Moment bounds for a dimer of face-sharing t₂g ions with four electrons

The cluster has six orbitals and four electrons, with model parameters in eV:
- ions A and B: orbitals a, e and e′ at ε = 0, with e and e′ raised by 0.5; U = 3, J = 0.7
Each atom has Σ εᵢnᵢ + U Σ nᵢ↑nᵢ↓, plus Kanamori's (U − 5J/2)nᵢnⱼ − 2J Sᵢ·Sⱼ + J(c†ᵢ↑c†ᵢ↓cⱼ↓cⱼ↑ + h.c.) for each pair of its orbitals. The hopping −t Σσ (c†ᵢσ cⱼσ + h.c.) has t = 0.8 for A(a)–B(a); t = −0.2 for A(e)–B(e) and A(e′)–B(e′).

E(S) is this finite model's lowest energy with total spin S, measured from 2.8 eV, the rounded minimum without hopping. Do high-degree operators on single atoms or bilinears between atoms give the better lower bound?

Bounds are rounded outwards (lower ones down, upper ones up, after a tiny safety margin that can shift even round values). Gaps and percentages come from the printed numbers, and those marked ≤ are rounded up.

Writing n(s) for n electrons with spin s, the interacting atoms have these lowest energies at and near their fillings:
- A and B: 1(1/2) at 0; 2(0) at 2.545; 2(1) at 1.4; 3(1/2) at 5.640; 3(3/2) at 3.7

Without hopping, a lowest state has 2(1) on A and 2(1) on B, at 1.4 + 1.4. With it, numerical eigenvectors give E(0) ≤ −0.5425, E(1) ≤ −0.5287 and E(2) ≤ −0.1520. For certified lower bounds we minimize ⟨H⟩ over symmetric moments that make ⟨X†Y⟩ positive semidefinite for X and Y in one list for the whole cluster, in a state annihilated by Σnᵢ − 4, by the total Sᶻ − S and S⁺, and by operators that lead to an impossible sector. The list always has 1, c, c† and the bilinears within each atom.

One route adds the bilinears between atoms, which gives the D, Q and G conditions. The other makes each interacting atom's density matrix positive, and adds the spin-½ parts of its cubic operators c†cc and quintic ones c†c†ccc, with adjoints, in which just one orbital, a hopping one, appears an odd number of times. For example, with A's orbitals numbered in order, the commutator of c₁↑ with that atom's energy is 3n₁↓c₁↑ + 0.9n₂↑c₁↑ + 1.6n₂↓c₁↑ − 0.7S⁻₂c₁↓ + 0.7c†₁↓c₂↓c₂↑ + 0.9n₃↑c₁↑ + 1.6n₃↓c₁↑ − 0.7S⁻₃c₁↓ + 0.7c†₁↓c₃↓c₃↑. Spin dressing adds Sᶻc↑ + S⁻c↓, with an ion's spin and another atom's hopping electron.

constraints | moments for each S | seconds | E(0) ≥ | E(1) ≥ | E(2) ≥ | gap/|E(0)|
atomic density matrices | 55, 106, 106 | 0.3 | −2.001 | −1.641 | −0.501 | 269%
those + cubic | 110, 216, 216 | 0.7 | −0.791 | −0.762 | −0.266 | 46%
those + cubic + quintic | 629, 1254, 1254 | 31 | −0.5692 | −0.677 | −0.2434 | 4.9%
DQG | 47, 96, 96 | 0.3 | −0.6182 | −0.5520 | −0.1521 | 14%
DQG + atomic density matrices | 66, 134, 134 | 0.4 | −0.6170 | −0.5520 | −0.1521 | 14%
both routes | 629, 1260, 1260 | 34 | −0.5509 | −0.5384 | −0.1521 | 1.5%
both + spin dressing | 674, 1368, 1368 | 46 | −0.5492 | −0.5369 | −0.1521 | 1.2%

For the singlet, which hopping takes down to −0.543 eV, DQG leaves 2.8 times the gap that the atomic route does. The trial states put the triplet 13.8 meV above the singlet, and the table proves at least 5.6 meV. These are some uncertified optimal moments for S = 0, each rounded on its own, where a hop is Σσ (c†c + h.c.).

mean of | first row | with cubic | DQG | last row | trial state, symmetrized
electrons in A(a) | 1.000 | 0.915 | 0.989 | 0.997 | 0.998
electrons in A(e) | 0.500 | 0.543 | 0.505 | 0.501 | 0.501
spin squared on A | 2.000 | 1.829 | 1.788 | 1.810 | 1.817
hop A(a)–B(a) | 2.000 | 1.300 | 1.231 | 1.164 | 1.156
hop A(e)–B(e) | −1.000 | −0.924 | −0.304 | −0.280 | −0.249
spin product of A and B | −2.000 | −1.829 | −1.788 | −1.810 | −1.817

Scaling every hopping changes the comparison as follows.

S | factor | E(S) ≤ | with cubic | gap | DQG | gap
0 | 0.25 | −0.0357 | −0.0517 | 45% | −0.0435 | 22%
0 | 0.5 | −0.1415 | −0.2072 | 46% | −0.1691 | 20%
0 | 2 | −1.8716 | −2.405 | 28% | −1.983 | 6.0%
0 | 4 | −5.3562 | −6.073 | 13% | −5.4357 | 1.5%
1 | 0.25 | −0.0270 | −0.0476 | 76% | −0.0285 | 5.6%
1 | 0.5 | −0.1148 | −0.2036 | 77% | −0.1217 | 6.0%
1 | 2 | −2.0525 | −2.259 | 10% | −2.0738 | 1.0%
1 | 4 | −5.7572 | −5.8252 | 1.2% | −5.7655 | 0.14%
2 | 0.25 | −0.010977 | −0.010979 | ≤0.02% | −0.010979 | ≤0.02%
2 | 0.5 | −0.042442 | −0.042444 | ≤0.01% | −0.042444 | ≤0.01%
2 | 2 | −1.09999 | −1.1364 | 3.3% | −1.10001 | ≤0.01%
2 | 4 | −3.07523 | −3.0874 | 0.40% | −3.07524 | ≤0.01%